Ground-state phase diagram of the 4-state Potts model on the square lattice

The infinite square lattice consists of the integer points (x, y), with metric R² = x² + y². Each site has one of 4 colours s, and H = Σ J δ(sᵢ, sⱼ), counting each pair once, with couplings labelled by symmetry class.

class | R² | example | pairs per site
1 | 1 | (0,0) to (1,0) | 2
2 | 2 | (0,0) to (1,1) | 2
3 | 4 | (0,0) to (2,0) | 2

Bound the ground-state energy per site, E₀, for all real J₁, J₂ and J₃.

With spatial averages P = ⟨δ(sᵢ, sⱼ)⟩, the energy per site is E = 2J₁P₁ + 2J₂P₂ + 2J₃P₃. An inequality that holds in every state of a small cluster can be averaged over all the cluster's symmetry images. That makes it a linear constraint on these moments in any configuration, periodic or not. Below, a, b, c, … are the values on a cluster's sites, in order, and brackets give the classes of their pairs.

On the straight row a (0,0), b (1,0), c (2,0) [ab, bc in class 1; ac in 3], weights 1, −1, 1 give ⟨Σ N²⟩ = 3 − 4P₁ + 2P₃ ≥ 1, or L₁ = 1 − 2P₁ + P₃ ≥ 0. Here N is the total weight of the sites of one colour, and 4 integers with a given sum have the least Σ N² when as equal as possible.
On the right triangle a (0,0), b (1,0), c (0,1) [ab, ac in 1; bc in 2], weights −1, 1, 1 give ⟨Σ N²⟩ = 3 − 4P₁ + 2P₂ ≥ 1, or L₂ = 1 − 2P₁ + P₂ ≥ 0.
On (0,0), (2,0), (1,1) [ac, bc in 2; ab in 3], weights 1, 1, −1 give ⟨Σ N²⟩ = 3 − 4P₂ + 2P₃ ≥ 1, or L₃ = 1 − 2P₂ + P₃ ≥ 0.
On the centred square a (0,−1), b (−1,0), c (0,0), d (1,0), e (0,1) [ac, bc, cd, ce in 1; ab, ad, be, de in 2; ae, bd in 3], unit weights give ⟨Σ N²⟩ = 5 + 8P₁ + 8P₂ + 4P₃ ≥ 4+1+1+1, or L₄ = −1 + 4P₁ + 4P₂ + 2P₃ ≥ 0.
On the sites of L₄, weights 1, 1, −1, 1, 1 give ⟨Σ N²⟩ = 5 − 8P₁ + 8P₂ + 4P₃ ≥ 1+1+1, or L₅ = 1 − 4P₁ + 4P₂ + 2P₃ ≥ 0.
On the sites of L₄, weights 1, 1, −2, 1, 1 give ⟨Σ N²⟩ = 8 − 16P₁ + 8P₂ + 4P₃ ≥ 1+1, or L₆ = 3 − 8P₁ + 4P₂ + 2P₃ ≥ 0.

These, with the obvious P₁ ≥ 0, P₂ ≥ 0, P₃ ≥ 0 and 1 − P₃ ≥ 0, enclose a polytope with 12 vertices. As E is linear, its least value at a vertex bounds E₀ from below.

vertex | k with Lₖ = 0 | P₁ | P₂ | P₃ | E
I | 1, 2, 3 | 1 | 1 | 1 | 2J₁ + 2J₂ + 2J₃
II | 2 | 1/2 | 0 | 1 | J₁ + 2J₃
III | 3 | 0 | 1 | 1 | 2J₂ + 2J₃
IV | 2, 5, 6 | 1/2 | 0 | 1/2 | J₁ + J₃
V | 3 | 0 | 1/2 | 0 | J₂
VI | 1, 2, 6 | 3/4 | 1/2 | 1/2 | (3J₁ + 2J₂ + 2J₃)/2
VII | 1, 3 | 1/2 | 1/2 | 0 | J₁ + J₂
VIII | – | 0 | 0 | 1 | 2J₃
IX | 4 | 0 | 0 | 1/2 | J₃
X | 4, 5 | 1/4 | 0 | 0 | J₁/2
XI | 4 | 0 | 1/4 | 0 | J₂/2
XII | 1, 5, 6 | 1/2 | 1/4 | 0 | (2J₁ + J₂)/2

Periodic structures realize these:
I: colour 1 everywhere.
II: colour 1 where y ≡ 0 mod 2; otherwise colour 2 (2-site cell).
III: colour 1 where x + y ≡ 0 mod 2; otherwise colour 2 (2-site √2×√2 cell).
IV: colour 1 where y ≡ 0 mod 3; colour 2 for 1; otherwise colour 3 (3-site cell).
V: colour 1 where x − y ≡ 0 mod 3; colour 2 for 2; otherwise colour 3 (3-site cell).
VI: colour 1 where y ≡ 0, 1 mod 4; otherwise colour 2 (4-site cell).
VII: colour 1 where x − y ≡ 0, 1 mod 4; otherwise colour 2 (4-site cell).
VIII: colour 1 at (0,0); colour 2 at (0,1); colour 3 at (1,1); otherwise colour 4, with periods (2,0), (0,2) (4-site 2×2 cell).
IX: colour 1 where 2x + y ≡ 0 mod 4; colour 2 for 3; colour 3 for 1; otherwise colour 4 (4-site cell).
X: colour 1 at (0,0), (1,2); colour 2 at (0,1), (1,3); colour 3 at (1,1), (0,3); otherwise colour 4, with periods (2,2), (2,−2) (8-site 2√2×2√2 cell).
XI: colour 1 where 2x − y ≡ 0, 3 mod 8; colour 2 for 4, 7; colour 3 for 2, 5; otherwise colour 4 (8-site cell).
XII: colour 1 where 3x + 2y ≡ 0, 1, 3, 10 mod 12; colour 2 for 2, 4, 5, 7; otherwise colour 3 (12-site cell).

As all 12 are realized, the bound is always exact. A realized vertex is a ground state wherever no adjacent vertex (in brackets) is lower, for example:
VI: J₁ + 2J₂ + 2J₃ ≥ 0 (I), J₁ + 2J₂ ≤ 0 (IV), J₁ + J₂ + 2J₃ ≤ 0 (XII).
VII: J₁ + J₂ + 2J₃ ≥ 0 (I), J₁ ≤ 0 (V), J₂ ≤ 0 (XII).
VIII: J₁ ≥ 0 (II), J₂ ≥ 0 (III), J₃ ≤ 0 (IX).
IX: J₃ ≥ 0 (VIII), J₁ ≥ 2J₃ (X), J₂ ≥ 2J₃ (XI).
X: J₁ + 2J₃ ≥ 0 (IV), 2J₃ ≥ J₁ (IX), J₂ ≥ J₁ (XI), J₁ + J₂ ≥ 0 (XII).
XI: J₂ ≥ 0 (V), 2J₃ ≥ J₂ (IX), J₁ ≥ J₂ (X).
XII: 2J₃ ≥ J₂ (IV), J₁ + J₂ + 2J₃ ≥ 0 (VI), J₂ ≥ 0 (VII), J₁ + J₂ ≤ 0 (X).

The last table starts from the box in which each moment has its own range, and admits the Lₖ by cluster size. It counts the region's vertices and those that a structure realizes. The searches whose results were kept took 0.2 s.

inequalities | vertices | realized | relative volume
none | 8 | 3 | 2.06
up to 3 sites | 8 | 6 | 1.03
up to 5 sites | 12 | 12 | 1.00